Is there a gap in a four-state chain with the moves 01 ↔ 23 and 02 ↔ 20?

Each site of an infinite chain has the states |0⟩, |1⟩, |2⟩, |3⟩, and H = Σhᵢ, where hᵢ acts on 2 consecutive sites as P₁ + P₂, with orthogonal projectors on
P₁: 3|01⟩ − |23⟩
P₂: |02⟩ − 2|20⟩
Bound Δ, the infimum of the positive spectrum over all finite defects and domain walls between zero-energy states.

All bounds are rounded outwards (lower ones down, upper ones up). The percentage width comes from the printed bounds, as does the percentage after “at least”, which is rounded down.

The moves conserve the counts N(1) + N(2) and N(1) + N(3). Up to period 3, the repeating patterns on which no term acts are 0, 1, 2, 3, 03, 12, 13, 003, 031, 033, 112, 113, 122, 132 and 133.

Upper bounds. H maps a finite defect in such patterns only to other shapes and positions of it, and any positive level among these is at least Δ. A search of hundreds of defects for low levels gave these examples:
- …111 02 111…, …111 20 111… and …111 223 111… form a closed class, which stays in place. On it 10H = [[2,−4,0], [−4,17,−3], [0,−3,1]]. Here there is 1 zero mode, and the next level is (5 − 3√2)/5 ≤ 0.1515.
- …111 022 111…, …111 202 111…, …111 220 111… and …111 2223 111… form a closed class, which stays in place. On it 10H = [[2,−4,0,0], [−4,10,−4,0], [0,−4,17,−3], [0,0,−3,1]]. Here there is 1 zero mode, and the next level is (5 − √22)/5 ≤ 0.06192.
- …111 0222 111…, …111 2022 111…, …111 2202 111…, …111 2220 111… and …111 22223 111… form a closed class, which stays in place. On it 10H = [[2,−4,0,0,0], [−4,10,−4,0,0], [0,−4,10,−4,0], [0,0,−4,17,−3], [0,0,0,−3,1]]. Here there is 1 zero mode, and the next level is at most 0.04400, a root of 625x⁴ − 2500x³ + 3100x² − 1200x + 47.
- …222 333… reaches more than 1000 shapes. Keeping 3, 10, 40, 200, 1000 of them, always adding the narrowest neighbour (widths up to 3, 10, 40, 200, 1000), and minimizing ⟨H²⟩/⟨H⟩, which ignores zero modes, gives Δ ≤ 0.0620, 0.0378627, 0.0378596, 0.0378596, 0.0378596.

On 3 sites, h₁+h₂ splits the strings on which it acts into connected classes:
001 023 203: [[9,−3,0], [−3,3,−4], [0,−4,8]]/10, characteristic polynomial x(50x² − 100x + 49), eigenvalues 0, (10 − √2)/10, (10 + √2)/10
002 020 200 (and 1 more with this spectrum): [[1,−2,0], [−2,5,−2], [0,−2,4]]/5, eigenvalues 0, 3/5, 7/5
010 230 (and 7 more with this spectrum): [[9,−3], [−3,1]]/10, eigenvalues 0, 1
021 201 223: [[2,−4,0], [−4,17,−3], [0,−3,1]]/10, characteristic polynomial x(25x² − 50x + 7), eigenvalues 0, (5 − 3√2)/5, (5 + 3√2)/5

A short certificate, checked exactly, is M = {h₁,h₂} + ΣᵢΣ_P aᵢ(P) Pᵢ ≥ 0, where h = ΣP:
projector | a₁, a₂ | 1 − Σa
P₁ | 0.001, 0.963 | 0.036
P₂ | 0.75, 0.214 | 0.036
The anticommutators have total weight 1 at distance 1, as in H², and farther terms commute and have products ≥ 0. So the translates of M add up to at most H² − 0.036H, and Δ ≥ 0.036. On each class of connected states on which a term acts, M is
001 023 203: eigenvalues 0, 0.594, 1.16
002 020 200 (and 1 more with this spectrum): [[107,−414,400], [−414,1603,−1550], [400,−1550,1500]]/2500, characteristic polynomial x(50000x² − 64200x + 21), eigenvalues 0, 0.000327, 1.28
010 230 (and 3 more with this spectrum): [[9,−3], [−3,1]]/10000, eigenvalues 0, 1/1000
021 201 223: eigenvalues 0, 0.000200, 3.15
101 123 (and 1 more with this spectrum): [[8667,−2889], [−2889,963]]/10000, eigenvalues 0, 0.963
102 120 (and 1 more with this spectrum): [[107,−214], [−214,428]]/2500, eigenvalues 0, 107/500

Lower bounds. Let εₘ be the least nonzero level of m consecutive terms with open ends. Terms more than 1 apart commute, so their products are ≥ 0, and ‖h‖ ≤ 1. Squaring the block and adding its translates, as Knabe did, then gives Δ ≥ (mεₘ − 1)/(m − 1), which no length below makes positive. More flexibly, a semidefinite program makes Σᵢⱼhᵢhⱼ/(m − |i − j|) − γΣhᵢ/m + Y⊗1 − 1⊗Y ≥ 0 on the block, where Y acts on the excited states of m − 1 terms, within each class of strings that they connect. Over all translates Y cancels and only distant products are missing, so H² ≥ γH and Δ ≥ γ.
m | largest matrix | εₘ ≥ | in the class of | unknowns in Y | γ | seconds
2 | 3 | 0.1514 | 021 | 2 | 0.0378595 | 0.04
3 | 6 | 0.0619 | 0221 | – | not run | 0.02
4 | 10 | 0.0439 | 02221 | – | not run | 0.05
5 | 20 | 0.0395 | 022221 | – | not run | 0.2

What mattered at m = 2. Each version of that inequality is limited by a worst block state (uncertified), whose products at distance 0, 1, … add up to about the best γ, in units of its energy.
version | % of its energy in the leading parts of h | products by distance | γ
Y = 0 | P₁: 50, P₂: 50 | 1.000, −1.697 | none
full | P₂: 64, P₁: 36 | 1.0000, −0.9621 | 0.0378595

So 0.0378595 ≤ Δ ≤ 0.0378596, a width of under 0.001% of the upper bound. The level ε₅ exceeds Δ by at least 4.3%.